A sum of squares for a Heisenberg magnet on a graph of eight sites and ten bonds

Site i has spin sᵢ and spin vector Sᵢ (ħ = 1). Enclose the lowest eigenvalue E₀ of
  (a) H = 3S₁·S₂ + 2S₂·S₃ + 2S₂·S₄ + S₂·S₅ + 3S₃·S₆ + S₄·S₆ + 3S₄·S₇ + 2S₅·S₆ + 2S₅·S₇ + 3S₅·S₈, with all spins 1/2
  (b) H = S₁·S₂ + S₂·S₃ + S₂·S₄ + S₂·S₅ + S₃·S₆ + S₄·S₆ + S₄·S₇ + S₅·S₆ + S₅·S₇ + S₅·S₈, with all spins 1/2

Bounds are rounded outwards (lower ones down, upper ones up). Percentages come from the rounded numbers as printed.

(a) The aim is to write the energy as a constant plus squares A†A, whose means cannot be negative. Write [i j] for 4Sᵢ·Sⱼ. For spins ½, [i j]² = 3 − 2[i j] and [i j][j k] + [j k][i j] = 2[i k]. H is unchanged by the site permutation (1 8)(2 5)(3 7)(4 6). Average the ground state over the group that this generates, and write ≃ between operators that then have equal means. Let K = 4H ≃ 6[1 2] + 4[2 3] + 4[2 4] + [2 5] + 6[3 6] + [4 6], and take
  A₁ = 10 + [2 4] − 2[4 5] + [4 6] + 3[4 7]
    A₁² = 145 + 18[2 4] − 48[4 5] + 18[4 6] + 42[4 7] − 4[2 5] + 2[2 6] + 6[2 7] − 4[5 6] − 12[5 7] + 6[6 7] ≃ 145 + 14[2 4] − 46[2 6] + 18[4 6] + 42[3 6] − 4[2 5] + 6[2 7] − 12[2 3] + 6[3 4]
  A₂ = [5 6] − 2[6 7] + 3[6 8]
    A₂² = 42 − 2[5 6] − 4[5 7] + 6[5 8] − 8[6 7] − 12[7 8] − 18[6 8] ≃ 42 − 2[2 4] − 4[2 3] + 6[1 2] − 8[3 4] − 12[1 3] − 18[1 4]
  A₃ = 3 + [2 3] + [2 6] + [3 6]
    A₃² = 18 + 6[2 3] + 6[2 6] + 6[3 6]
  A₄ = 14 + [2 5] + 2[5 6] + [5 7] + 4[5 8]
    A₄² = 262 + 26[2 5] + 48[5 6] + 26[5 7] + 80[5 8] + 4[2 6] + 2[2 7] + 8[2 8] + 4[6 7] + 16[6 8] + 8[7 8] ≃ 262 + 26[2 5] + 48[2 4] + 26[2 3] + 80[1 2] + 4[2 6] + 2[2 7] + 8[1 5] + 4[3 4] + 16[1 4] + 8[1 3]
  A₅ = [1 5] + [2 5]
    A₅² = 6 − 2[1 5] + 2[1 2] − 2[2 5]
Let W = 2A₁² + A₂² + 16A₃² + 2A₄² + 7A₅², and compare it with the energy term by term:
operator | coefficient in W | in 30K
[1 2] | 6 + 2·80 + 7·2 = 180 | 180
[2 3] | 2·(−12) − 4 + 16·6 + 2·26 = 120 | 120
[2 4] | 2·14 − 2 + 2·48 = 122 | 120
[2 5] | 2·(−4) + 2·26 + 7·(−2) = 30 | 30
[3 6] | 2·42 + 16·6 = 180 | 180
[4 6] | 2·18 = 36 | 30
[2 6] | 2·(−46) + 16·6 + 2·4 = 12 | 0
[2 7] | 2·6 + 2·2 = 16 | 0
[3 4] | 2·6 − 8 + 2·4 = 12 | 0
[1 3] | −12 + 2·8 = 4 | 0
[1 4] | −18 + 2·16 = 14 | 0
[1 5] | 2·8 + 7·(−2) = 2 | 0
1 | 2·145 + 42 + 16·18 + 2·262 + 7·6 = 1186 | 0
So 30K ≃ W − 1186 − 2[2 4] − 6[4 6] − 12[2 6] − 16[2 7] − 12[3 4] − 4[1 3] − 14[1 4] − 2[1 5]. As ⟨W⟩ ≥ 0 and each bracket is −3 or 1, 4E₀ ≥ (−1186 − 2 − 6 − 12 − 16 − 12 − 4 − 14 − 2)/30 = −209/5 = −41.8.

For an upper bound, take 4a − b − c, where a = (1,2)(3,6)(4,7)(5,8), b = (1,8)(2,3)(4,7)(5,6), c = (1,8)(2,4)(3,6)(5,7) are products of singlets (↑↓ − ↓↑)/√2. Between two of them, Sᵢ·Sⱼ is −3/4 or 3/4 times the overlap if their bonds link i to j in an odd or even number of steps, and otherwise 0. So
  ⟨a|H|a⟩ = (3/4)(−3 − 3 − 3 − 3) = −9
  ⟨a|b⟩ = −1/4, ⟨a|H|b⟩ = (−3/16)(−3 − 2 − 1 − 3 − 3 − 2 − 3) = 51/16
  ⟨a|c⟩ = −1/4, ⟨a|H|c⟩ = (−3/16)(−3 − 2 − 1 − 3 − 3 − 2 − 3) = 51/16
  ⟨b|H|b⟩ = (3/4)(−2 − 3 − 2) = −21/4
  ⟨b|c⟩ = 1/4, ⟨b|H|c⟩ = (3/16)(−2 − 2 − 1 − 3 − 1 − 3 − 2 − 2) = −3
  ⟨c|H|c⟩ = (3/4)(−2 − 3 − 2) = −21/4
and ⟨H⟩ = [16·(−9) − 8·(51/16) − 8·(51/16) − 21/4 + 2·(−3) − 21/4]/[16 − 8·(−1/4) − 8·(−1/4) + 1 + 2·(1/4) + 1] = −47/5 = −9.4.

Hence −10.45 ≤ E₀ ≤ −9.4, a gap of 11% of the trial energy's depth below the spectrum's mean (at 0). Numerically (uncertified) E₀ ≈ −9.8207, so the lower bound has 60% of the slack.

(b) Average as before. Let K = 4H ≃ 2[1 2] + 2[2 3] + 2[2 4] + [2 5] + 2[3 6] + [4 6], and take
  A₁ = 7 + 2[3 6] + [4 6] + [5 6]
    A₁² = 67 + 20[3 6] + 12[4 6] + 12[5 6] + 4[3 4] + 4[3 5] + 2[4 5] ≃ 67 + 20[3 6] + 12[4 6] + 12[2 4] + 4[3 4] + 4[2 7] + 2[2 6]
  A₂ = 10 + 2[1 2] + 2[2 3] + [2 4] + [2 5]
    A₂² = 130 + 32[1 2] + 32[2 3] + 18[2 4] + 18[2 5] + 8[1 3] + 4[1 4] + 4[1 5] + 4[3 4] + 4[3 5] + 2[4 5] ≃ 130 + 32[1 2] + 32[2 3] + 18[2 4] + 18[2 5] + 8[1 3] + 4[1 4] + 4[1 5] + 4[3 4] + 4[2 7] + 2[2 6]
  A₃ = 12 + 2[4 7] + 2[5 7] − 3[6 7]
    A₃² = 195 + 40[4 7] + 40[5 7] − 90[6 7] + 8[4 5] − 12[4 6] − 12[5 6] ≃ 195 + 40[3 6] + 40[2 3] − 90[3 4] + 8[2 6] − 12[4 6] − 12[2 4]
Let W = 16A₁² + 10A₂² + A₃²:
operator | in W | in 180K
[1 2] | 10·32 = 320 | 360
[2 3] | 10·32 + 40 = 360 | 360
[2 4] | 16·12 + 10·18 − 12 = 360 | 360
[2 5] | 10·18 = 180 | 180
[3 6] | 16·20 + 40 = 360 | 360
[4 6] | 16·12 − 12 = 180 | 180
[3 4] | 16·4 + 10·4 − 90 = 14 | 0
[2 7] | 16·4 + 10·4 = 104 | 0
[2 6] | 16·2 + 10·2 + 8 = 60 | 0
[1 3] | 10·8 = 80 | 0
[1 4] | 10·4 = 40 | 0
[1 5] | 10·4 = 40 | 0
1 | 16·67 + 10·130 + 195 = 2567 | 0
So 180K ≃ W − 2567 + 40[1 2] − 14[3 4] − 104[2 7] − 60[2 6] − 80[1 3] − 40[1 4] − 40[1 5]. Thus 4E₀ ≥ (−2567 − 120 − 14 − 104 − 60 − 80 − 40 − 40)/180 = −605/36 ≥ −16.8056.

For an upper bound, take the state with
  S₁ + S₃ + S₄ + S₅ (spin 2) and S₂ + S₆ + S₇ + S₈ (spin 2) coupled to spin 0, with scalar product −6
In a group of sites at its largest spin p, Sᵢ acts as sᵢ/p times the group's spin, and an inner bond gives sᵢsⱼ. This gives ⟨H⟩ = −3/8 − 3/8 − 3/8 − 3/8 − 3/8 − 3/8 − 3/8 − 3/8 − 3/8 − 3/8 = −15/4 = −3.75.

Hence −4.2014 ≤ E₀ ≤ −3.75, a gap of 12% of the trial energy's depth below the spectrum's mean (at 0). Numerically E₀ ≈ −3.9581, so the lower bound has 54% of the slack.